The Ising ferromagnet in a field on a two-dimensional net with coordination 4, from its Lee–Yang zeros

The infinite net has sites A, B, C and D in each cell (r₁,r₂). The bonds are A–B, A–B(1,0), A–C, A–C(0,−1), B–D, B–D(−1,0), C–D, C–D(0,−1) and their translates, where a bare letter means cell 0. Relative to all spins up, each bond of unlike spins has weight u = e^(−2βJ) = 1/2, and each down spin z = e^(−2βh) = 1/2. Bound p = lim (ln Z)/N per site.

Bounds are rounded outwards (lower ones down, upper ones up), and the table's gaps come from the printed numbers.

By Lee and Yang all zeros lie at z = e^(iθ), so p is the mean of g(x) = ½ ln(1/4 + (1/2)x) over x = 2 − 2cos θ in [0, 4], and g's derivatives alternate in sign. The cluster expansion p = Σ bₖzᵏ gives cₖ = ⟨cos kθ⟩ = −k bₖ, and then ⟨x⟩ = 2 − 2c₁, ⟨x²⟩ = 6 − 8c₁ + 2c₂, and so on.

A cell has four sites of coordination 4, eight bonds, no triangles and four four-rings. Expanding the density of down spins on Weitz's tree of self-avoiding walks gives:
b₁ = u⁴, so c₁ = −1/16
b₂ = 2u⁶ − (5/2)u⁸, so c₂ = −11/256
b₃ = 6u⁸ − 16u¹⁰ + (31/3)u¹², so c₃ = −127/4096
b₄ = u⁸ + 18u¹⁰ − 85u¹² + 118u¹⁴ − (209/4)u¹⁶, so c₄ ≈ −0.02855
b₅ = (1/4)u⁸ + (13/2)u¹⁰ + (187/4)u¹² − 405u¹⁴ + (3719/4)u¹⁶ − (1747/2)u¹⁸ + (5909/20)u²⁰, so c₅ ≈ −0.02578
b₆ = 3u¹⁰ + (57/2)u¹² + 78u¹⁴ − (3507/2)u¹⁶ + (18353/3)u¹⁸ − (18465/2)u²⁰ + 6554u²² − (5386/3)u²⁴, so c₆ ≈ −0.02328
The next cₖ are about −0.0211, −0.0194, −0.0180, −0.0168, −0.0159.

For k = 0, 1, …, the moments mₖ = ⟨xᵏ⟩ begin 1, 17/8, 821/128, 43871/2048, 2458673/32768, then about 270.209. The means of (4 − x)xᵏ begin 15/8, 267/128, 8673/2048, 349071/32768, then about 29.9224. These means, and the rules and series below, use the unrounded cₖ.

A Gauss, Radau or Lobatto rule replaces the spectrum by a few weighted nodes with the same moments up to order K, fixing none, one or both ends of x's range as nodes. The others are the roots of a polynomial that is orthogonal under the weight which vanishes at those ends. The rule integrates a Hermite interpolant of g, whose remainder has one sign, so rules with a node at 0 give lower bounds and the others upper bounds.
K = 1: Lobatto gives (15/32) g(0) + (17/32) g(4) ≈ −0.325 + 0.215, so p ≥ −0.110.
   Gauss gives g(17/8), so p ≤ 0.136.
K = 2: Radau gives (243/821) g(0) + (578/821) g(821/272) ≈ −0.2052 + 0.1988, so p ≥ −0.007.
   Radau gives (50/77) g(89/80) + (27/77) g(4) ≈ −0.0699 + 0.1422, so p ≤ 0.073.
K = 3: Lobatto gives 0.2119 g(0) + 0.5216 g(2.030) + 0.2665 g(4) ≈ −0.147 + 0.061 + 0.108, so p ≥ 0.022.
   Gauss, from the roots of 192x² − 788x + 443, gives 0.4736 g(0.6723) + 0.5264 g(3.432) ≈ −0.126 + 0.178, so p ≤ 0.052.
K = 4: Radau, from the roots of 56704x² − 285400x + 289833, gives 0.1624 g(0) + 0.4111 g(1.411) + 0.4265 g(3.622) ≈ −0.113 − 0.009 + 0.154, so p ≥ 0.032.
   Radau, from the roots of 15488x² − 48072x + 18499, gives 0.3694 g(0.4501) + 0.4187 g(2.654) + 0.2119 g(4) ≈ −0.137 + 0.095 + 0.086, so p ≤ 0.044.
K = 5: Lobatto, from the roots of x² − 4.03616x + 3.08724, gives 0.129910 g(0) + 0.337766 g(1.0254) + 0.354455 g(3.01076) + 0.177869 g(4) ≈ −0.09005 − 0.04575 + 0.09972 + 0.07212, so p ≥ 0.0360.
   Gauss, from the roots of 9519104x³ − 58096832x² + 90459156x − 23501403, gives 0.30085 g(0.32342) + 0.34530 g(2.0427) + 0.35385 g(3.7371) ≈ −0.13349 + 0.04145 + 0.13282, so p ≤ 0.0408.

Gaps are relative to the last row's midpoint, p ≈ 0.0386, and K = 9 is skipped.
K | p ≥ | p ≤ | gap/p
6 | 0.0375 | 0.0396 | 5.4%
7 | 0.03814 | 0.03903 | 2.3%
8 | 0.03841 | 0.03880 | 1.0%
10 | 0.038578 | 0.038658 | 0.21%
11 | 0.038601 | 0.038638 | 0.096%
These rules and 11 exact moments took 4 s. Up to K = 2 the lower rules don't beat the trivial p ≥ 0. The cluster expansion begins 1/32 + 11/2048 + 127/98304 + 1871/4194304 ≈ 0.03836. Over a range of z, until the bounds grow wide, K = 8 gives:
z | p ≥ | p ≤
1/10 | 0.006475 | 0.006476
1/4 | 0.017162 | 0.017164
1/2 | 0.03841 | 0.03880
3/4 | 0.060 | 0.075

The magnetization is M = ⟨(3/4)/(1/4 + (1/2)x)⟩. That function's derivatives have the opposite signs, so the K = 11 rules swap sides and give 0.90135 ≤ M ≤ 0.90221. Using only |cₖ| ≤ 1 beyond order 11 would leave a gap of 7.6×10⁻⁵ in p, 2.1 times the one in the row K = 11.